Free energy of the six-state clock antiferromagnet on the star (3.12.12) lattice

The infinite star (3.12.12) lattice has sites A to F in each cell (x,y). The bonds are A–B, A–C, A–F(0,−1), B–C, B–E(−1,0), C–D, D–E, D–F, E–F and their translates, where a bare letter means cell 0. Each site has an angle θ of 0 to 5 times 60°, and cᵢⱼ = 2cos(θᵢ − θⱼ). The Boltzmann weight has a factor (1/2)^cᵢⱼ for each bond. Z sums these weights on a box of N sites with free boundaries. Bound p = lim (ln Z)/N, which is −βf per site.

Bounds are rounded outwards (lower ones down, upper ones up). Gaps and percentages come from the printed numbers.

Give the states 0, 1, 2, 3, 4, 5 independent probabilities (1/31, 19/93, 16/31, 19/93, 1/31, 1/93) on A; (1/31, 1/93, 1/31, 19/93, 16/31, 19/93) on B; (16/31, 19/93, 1/31, 1/93, 1/31, 19/93) on C; (1/93, 1/31, 19/93, 16/31, 19/93, 1/31) on D; (19/93, 16/31, 19/93, 1/31, 1/93, 1/31) on E; (19/93, 1/31, 1/93, 1/31, 19/93, 16/31) on F. By Gibbs–Bogoliubov, p is at least any state's entropy plus its mean log weight, here 1.2606 − 0.9178 ln(1/2), so p ≥ 1.8967.

Order the sites by y, then x, then letter, and write the weight as a product of one factor W per site, which depends on that site and on a few earlier ones, its shield. Summing over the last site turns its W into a number R(shield), and so on backwards, so each site multiplies Z by between min R and max R. Moving a positive factor from some sites in one W to their translates in another leaves p unchanged, and can make R more even. Each site is numbered 0, and its shield 1, 2, … is the first k of its list, but always includes those before the semicolon, with which it interacts.
A: F(0,−1); E(−1,0), F(1,−1), F(−1,0), F(2,−1)
B: A, E(−1,0); F(1,−1), F(−1,0), F(2,−1)
C: B, A; F(1,−1), F(−1,0), F(2,−1)
D: C; F(1,−1), F(−1,0), F(2,−1), F(−2,0)
E: D; F(1,−1), F(2,−1), F(−1,0), F(3,−1)
F: E, D; F(−1,0), F(2,−1), F(−2,0)
Shield states are listed up to rotations and reflections of all the spins together.

With nothing moved, only the sites that interact with site 0 matter.
A: W = (1/2)^c₀₁, and R = 1/4 + 2×1/2 + 2×2 + 4 = 37/4 always.
B: W = (1/2)^(c₀₁ + c₀₂), so R(00) = 1/16 + 2×1/4 + 2×4 + 16 = 393/16, R(01) = 2×1/8 + 2 + 2×8 = 73/4, R(02) = 2×1/2 + 1/4 + 2×2 + 4 = 37/4, R(03) = 6.
C: W = (1/2)^(c₀₁ + c₀₂), so R(00) = 1/16 + 2×1/4 + 2×4 + 16 = 393/16, R(01) = 2×1/8 + 2 + 2×8 = 73/4, R(02) = 2×1/2 + 1/4 + 2×2 + 4 = 37/4, R(03) = 6.
D: W = (1/2)^c₀₁, and R = 1/4 + 2×1/2 + 2×2 + 4 = 37/4 always.
E: W = (1/2)^c₀₁, and R = 1/4 + 2×1/2 + 2×2 + 4 = 37/4 always.
F: W = (1/2)^(c₀₁ + c₀₂), so R(00) = 1/16 + 2×1/4 + 2×4 + 16 = 393/16, R(01) = 2×1/8 + 2 + 2×8 = 73/4, R(02) = 2×1/2 + 1/4 + 2×2 + 4 = 37/4, R(03) = 6.
Hence 37/4 × 6 × 6 × 37/4 × 37/4 × 6 ≤ e^(6p) ≤ 37/4 × 393/16 × 393/16 × 37/4 × 37/4 × 393/16, and 2.008 ≤ p ≤ 2.713.

At k = 1, move factors from 1,2 of C to 0,1 of B and 1,2 of F to 0,1 of E.
A: W = (1/2)^c₀₁, and R = 1/4 + 2×1/2 + 2×2 + 4 = 37/4 always.
B: W = (1/2)^(c₀₁ + c₀₂) · (10/7)^c₀₁, so R(00) = 0.128 + 2×0.357 + 2×2.800 + 7.840 ≈ 14.28, R(01) = 0.255 + 0.179 + 0.700 + 3.920 + 5.600 + 1.429 ≈ 12.08, R(02) = 1.0204 + 0.3571 + 0.3500 + 0.9800 + 2.8000 + 2.8571 ≈ 8.365, R(03) = 2.0408 + 2×1.4286 + 2×0.7000 + 0.4900 = 6.788.
C: W = (1/2)^(c₀₁ + c₀₂) · (7/10)^c₁₂, so R(00) = 0.031 + 2×0.123 + 2×1.960 + 7.840 ≈ 12.04, R(01) = 2×0.09 + 2×0.70 + 2×5.60 = 12.78, R(02) = 2×0.71 + 0.36 + 2×2.86 + 5.71 = 13.21, R(03) = 6×2.04 = 12.24.
D: W = (1/2)^c₀₁, and R = 1/4 + 2×1/2 + 2×2 + 4 = 37/4 always.
E: W = (1/2)^c₀₁ · (10/7)^c₀₁, and R = 0.5102 + 2×0.7143 + 2×1.4000 + 1.9600 ≈ 6.699 always.
F: W = (1/2)^(c₀₁ + c₀₂) · (7/10)^c₁₂, so R(00) = 0.031 + 2×0.123 + 2×1.960 + 7.840 ≈ 12.04, R(01) = 2×0.09 + 2×0.70 + 2×5.60 = 12.78, R(02) = 2×0.71 + 0.36 + 2×2.86 + 5.71 = 13.21, R(03) = 6×2.04 = 12.24.
Hence, rounding outwards, 37/4 × 6.787 × 12.03 × 37/4 × 6.698 × 12.03 ≤ e^(6p) ≤ 37/4 × 14.29 × 13.22 × 37/4 × 6.699 × 13.22, and 2.206 ≤ p ≤ 2.363.

Next, arbitrary moved factors are optimized for each side separately, the lower one by a local search. The upper bound is then the Markov entropy decomposition, which replaces the entropy per site by that of a site given its shield. Gaps are relative to Δ = p − 1.7918, the gain over uniformly random states, which is 0.504 at the midpoint of the best bounds.
k | shield states | p ≥ | p ≤ | gap/Δ | time
1 | 15 | 2.233 | 2.349 | 23% | 0.3 s
2 | 24 | 2.289 | 2.303 | 2.8% | 0.4 s
3 | 120 | 2.2953 | 2.2969 | 0.32% | 3 s
4 | 672 | 2.29584 | 2.29636 | 0.10% | 0.8 s
5 | 3,936 | 2.29604 | 2.29617 | 0.026% | 20 s

The Bethe approximation, 2.4411, lies 29% of Δ above the best upper bound. At k = 3, the upper bound is 2.713 with nothing moved, no better with one-site factors, 2.2972 with pairs and 2.2969 with triples, as with all factors.

The local distribution that attains the k = 5 upper bound has, uncertified, ⟨cᵢⱼ⟩ = −0.804, against −0.612 in the product state. With the weight (1/2)^(cᵢⱼ) changed to w^(cᵢⱼ), the bounds on p are these.
w | product state ≥ | k = 3 ≥ | k = 3 ≤
1/5 | 3.300 | 3.624 | 3.643
1/3 | 2.424 | 2.8378 | 2.8453
2/5 | 2.158 | 2.5817 | 2.5861
1/2 | 1.896 | 2.2953 | 2.2969
3/5 | 1.792 | 2.09210 | 2.09250
2/3 | 1.791 | 1.99187 | 1.99199
4/5 | 1.791 | 1.8585909 | 1.8585937